A spin glass with unequal bonds on the square lattice, repeating every 30 sites

The infinite square lattice consists of the integer points (x, y), with metric R² = x² + y². Spins σ = ±1 have H = −Σ J σσ′, with bonds on the pairs at R² = 1. The couplings have periods (6,0) and (0,5). Counting x from 0 along each row, the rows y = 0 to 4 of a cell are abcdef, ghijkl, mnopqr, stuvwx, yzABCD. Two letters name a bond, which may cross into the next cell. Unless listed, J = 1.

Sample 1: J = −1 on cd, dj, dB, eC, fl, fD, hn, mr, tz, vB, wC, yz; J = −2 on bc, io, xD; J = 2 on af, ag, ay, ek, ij, mn, no, op, ou, pv, sx, uA, wx; J = −3 on hi, uv; J = 3 on bh, cA, kq, ms, rx.
Sample 2: J = −1 on ij, kl, op, yz; J = −2 on hn, AB; J = 2 on ag, cd, cA, eC, fD, no, sy, uA, vB; J = −3 on ci, uv; J = 3 on ab, bc, ek, fl, gl, gm, kq, mr, nt, ou, pq, rx, wC, zA, BC, CD.
Sample 3: J = −1 on bz, eC, gm, hi, io, kl, mn, ou, tz, uA, wC, yD, AB; J = −2 on ci, ms, tu; J = 2 on af, cd, de, lr, sy, vB; J = −3 on ay, op, pv, BC; J = 3 on ag, bc, dj, fD, gh, gl, ij, jp, kq, no, nt, qr, qw, rx, yz.
Sample 4: J = −1 on ab, af, bc, ci, dj, ef, ek, eC, fD, hi, hn, kl, qr, uA, yD, BC; J = −2 on ij, io, jp, AB; J = 2 on dB, gh, mr, op, pq, zA; J = −3 on cA, gl, no, tz; J = 3 on cd, de, ms, pv, qw, st, sx, uv, yz.

Bound each sample's ground-state energy per cell, E₀, over all configurations of the infinite lattice.

Per cell, E = −S + 2W, where S is the sum of the strengths |J|, and W is that sum over the broken (positive) terms. A loop with a negative product of J is frustrated: it must break a bond. If such loops are weighted so that those through each term add to at most its strength, their total weight is at most W. Those tried here repeat no letter, and loops must close in the infinite lattice.

Sample 1 has S = 90. Its shortest candidates have 4 terms (abzy, afDy, aflg, bcAz, dekj, eflk, ghnm, glrm, hion, ijpo, mrxs, opvu, sxDy, tuAz), and the best weights give W ≥ 9. Breaking ab, de, fl, hn, mr, op, yD, zA in every cell would pay for these, but gives aghbzy no break. Allowing up to 6, 8 terms (42, 140 candidates) gives 19/2, 10.
The certificate puts weight 2 on opvu; 1 on abzy, aflg, afDy, ghnm, mrxs, tuAz, cdekji, djpqkeCB. So E₀ ≥ −90 + 2·10 = −70.
Setting σ = +1 only on c, i, j, u, z, A, B, C, D breaks bz, fl, hn, jk, jp, mr, ou, tu, yD, so W = 10 and E₀ = −70. The shortest loops proved 90% of W.

Sample 2 has S = 107. Its shortest candidates have 4 terms (abzy, bcih, cdBA, eflk, ghnm, hion, klrq, stzy), and the best weights give W ≥ 5. Breaking dB, gh, hi, kl, yz in every cell would pay for these, but gives abhnmg no break. Allowing up to 6, 8 terms (32, 126 candidates) gives 13/2, 7.
The certificate puts weight 1 on abzy, bcih, cdBA, eflk, cdeCBA, ghntsm, abcionmg. So E₀ ≥ −107 + 2·7 = −93.
Setting σ = +1 only on i, n, o, t, u, z, A breaks bz, cA, hi, kl, mn, st, so W = 7 and E₀ = −93. The shortest loops proved 71% of W.

Sample 3 has S = 107. Its shortest candidates have 4 terms (bcAz, cdBA, cdji, efDC, eflk, glrm, klrq, mrxs, opvu, pqwv, stzy, sxDy, tuAz, wxDC), and the best weights give W ≥ 10. Breaking cd, eC, kl, mr, ou, pq, st, xD, zA in every cell would pay for these, but gives defDCB no break. Allowing up to 6 terms (44 candidates) gives 11.
The certificate puts weight 2 on cdji; 1 on bcAz, efDC, glrm, klrq, pqwv, stzy, sxDy, nopvut, opvBAu. So E₀ ≥ −107 + 2·11 = −85.
Setting σ = +1 only on a, b, c, g, h, n, o, s, t, A, C, and reversing all spins with each step of (6,0), breaks cd, kl, mr, pv, sy, zA, CD, so W = 11 and E₀ = −85. The shortest loops proved 91% of W.

Sample 4 has S = 96. Its shortest candidates have 4 terms (abhg, abzy, afDy, bcih, cdji, efDC, eflk, ghnm, glrm, ijpo, jkqp, nout, qrxw, stzy, sxDy, vwCB), and the best weights give W ≥ 11. Breaking ay, bh, ef, gm, ij, jk, nt, qr, sy, vw in every cell would pay for these, but gives dekqpj no break. Allowing up to 6, 8 terms (54, 150 candidates) gives 23/2, 12.
The certificate puts weight 1 on abhg, afDy, cdji, eflk, glrm, ijpo, jkqp, qrxw, stzy, vwCB, nopvut, mnouAzts. So E₀ ≥ −96 + 2·12 = −72.
Setting σ = +1 only on b, i, j, k, n, r, x, y, z, A, C, D, and reversing all spins with each step of (6,0), breaks ay, bh, ef, ij, kq, lr, mn, nt, sy, wx, wC, so W = 12 and E₀ = −72. The shortest loops proved 92% of W.

All this took 0.4 s, with the cell's loops already listed.